14 strictly correlated electrons in a dome-shaped dot with a super-Gaussian core

In the continuous plane, 14 electrons have a density ρ that is the sum of a part ∝ exp(−r³), holding 2, and a part ∝ (1 − r²/36) for r < 6, holding 12. Pairs at distance d repel with w = 1/d. V is the least mean repulsion of any plan, a joint distribution of the 14 positions with density ρ.

Bounds on V are rounded outwards (lower ones down, upper ones up), and percentages come from the printed numbers unless stated otherwise.

A first bound uses only ∫r²ρ ≈ 2·0.659 + 12·12 ≈ 145. As Σ_{i<j} d² = 14Σ|r_i|² − |Σr_i|², the mean d² of the 91 pairs is at most (2/13)·145 ≈ 22.3, and since w is falling and convex in d², V is at least 91 times w at that d²: V ≥ 19.2.

Upper bounds. The mean number N(r) within r is 1, 2, … at r = 0.610, 0.931, 1.31, 1.77, 2.20, 2.57, 2.92, 3.25, 3.57, 3.90, 4.24, 4.62, 5.06. Cut ρ into 2800 thin annuli of equal weight, deal them into 200 equally likely configurations, optimize each one's angles and rotate it at random. Placing electrons at N(r) = t, 1 + t, 2 + t, … for 0 < t < 1 gives V ≤ 26.2649, the zigzag t, 2 − t, 2 + t, 4 − t, 4 + t, … gives 26.1830, and annealing the deal gives 26.1633 (10 s).

Lower bounds. Suppose w ≥ g = u(r) + u(r′) + Σ_{l≤L} K_l(r, r′) cos lθ at all radii and mutual angles θ, where each kernel K_l is positive semidefinite. Summed over all pairs and self-pairs, its term is a sum of squared multipole moments, which average at least those of ρ (zero for l > 0). So V ≥ 13∫ρu + ½∬ρρK₀ − ½Σ∫ρK_l(r, r). A semidefinite program finds g in 20 radial splines, and interval arithmetic checks it everywhere, lowering it slightly where needed. Gaps to the best plan are relative to its repulsion:
L | unknowns | V ≥ | gap | time | g at r = r′ = 2.9
0 | 210 | 19.2535 | 26% | 3 s | 0.172
1 | 420 | 23.8884 | 8.7% | 4 s | 0.243 + 0.104 cos θ
2 | 630 | 25.3526 | 3.1% | 8 s | 0.283 + 0.159 cos θ + 0.049 cos 2θ
3 | 840 | 25.8836 | 1.1% | 8 s | 0.309 + 0.198 cos θ + 0.078 cos 2θ + 0.024 cos 3θ
4 | 1050 | 26.0698 | 0.36% | 7 s | 0.326 + 0.224 cos θ + 0.098 cos 2θ + 0.039 cos 3θ + 0.012 cos 4θ
6 | 1470 | 26.1406 | 0.087% | 9 s | 0.338 + 0.244 cos θ + 0.115 cos 2θ + 0.053 cos 3θ + 0.022 cos 4θ + 0.007 cos 5θ + 0.002 cos 6θ
8 | 1890 | 26.1419 | 0.082% | 13 s | 0.338 + 0.244 cos θ + 0.115 cos 2θ + 0.053 cos 3θ + 0.022 cos 4θ + 0.007 cos 5θ + 0.002 cos 6θ
Terms of g under 0.0005 in size are left out.

So 26.1419 ≤ V ≤ 26.1633. What follows is uncertified. In the best plan, multipole fluctuations account for 6% of the unrounded gap (l = 1), 14% (l = 2), 4% (l = 3), 4% (l = 4), 3% (l = 5) and 3% (l = 6). The rest is any other l, w − g on the plan's pairs, and discretization.

The bound's derivative approximates the Kantorovich potential v = δV/δρ; a trap −v would balance the repulsion. The last three columns are averages over the best plan, for an electron at r and for the count within r:
r | N(r) | ρ | v − v(5.6) | r² × outward force | distance to nearest neighbour | count's variance
0.26 | 0.19 | 0.90 | 3.99 | 0.04 | 1.2 | 0.2
0.46 | 0.59 | 0.85 | 3.84 | 0.19 | 1.1 | 0.2
0.94 | 2.03 | 0.51 | 3.33 | 1.01 | 1.2 | 0.5
1.5 | 3.42 | 0.22 | 2.73 | 2.29 | 1.4 | 0.3
2.1 | 4.76 | 0.19 | 2.18 | 3.75 | 1.8 | 0.2
2.7 | 6.37 | 0.17 | 1.71 | 5.43 | 2.1 | 0.3
3.2 | 7.86 | 0.15 | 1.35 | 7.23 | 2.3 | 0.2
3.6 | 9.08 | 0.14 | 1.07 | 8.57 | 2.5 | 0.5
4.1 | 10.59 | 0.11 | 0.757 | 10.05 | 2.6 | 0.7
4.6 | 11.96 | 0.087 | 0.474 | 11.12 | 3.0 | 0.3
5.3 | 13.42 | 0.047 | 0.132 | 12.45 | 3.1 | 0.2
5.6 | 13.80 | 0.027 | 0 | 12.82 | 3.2 | 0.2

How closely the rounded series for g follow w at r = r′ = 2.9 (rounded and not yet lowered, they can slightly exceed it):
θ | w | L = 1 | L = 2 | L = 4 | L = 8
15° | 1.321 | 0.343 | 0.479 | 0.661 | 0.724
30° | 0.666 | 0.333 | 0.445 | 0.563 | 0.588
45° | 0.451 | 0.317 | 0.395 | 0.445 | 0.446
60° | 0.345 | 0.295 | 0.338 | 0.344 | 0.344
75° | 0.283 | 0.270 | 0.282 | 0.278 | 0.282
90° | 0.244 | 0.243 | 0.234 | 0.240 | 0.243
105° | 0.217 | 0.216 | 0.199 | 0.217 | 0.217
120° | 0.199 | 0.191 | 0.179 | 0.198 | 0.199
150° | 0.178 | 0.153 | 0.170 | 0.175 | 0.177
180° | 0.172 | 0.139 | 0.173 | 0.173 | 0.173

Each program's dual is a relaxed pair distribution. In any plan 14 + 2⟨Σ_{i<j} cos lθ⟩ is a mean square, but these distributions need to keep it nonnegative only for l ≤ L:
l | L = 1 | L = 2 | L = 4 | L = 8 | plan
1 | 0.1 | 0.2 | 0.2 | 0.1 | 0.1
2 | −159 | 0.2 | 1.1 | 1.5 | 1.5
3 | 50 | −141 | 0.6 | 1.1 | 0.4
4 | 170 | 62 | 10 | 9 | 8
5 | −42 | 24 | −72 | 9 | 1.2
6 | −116 | 134 | 80 | 4 | 9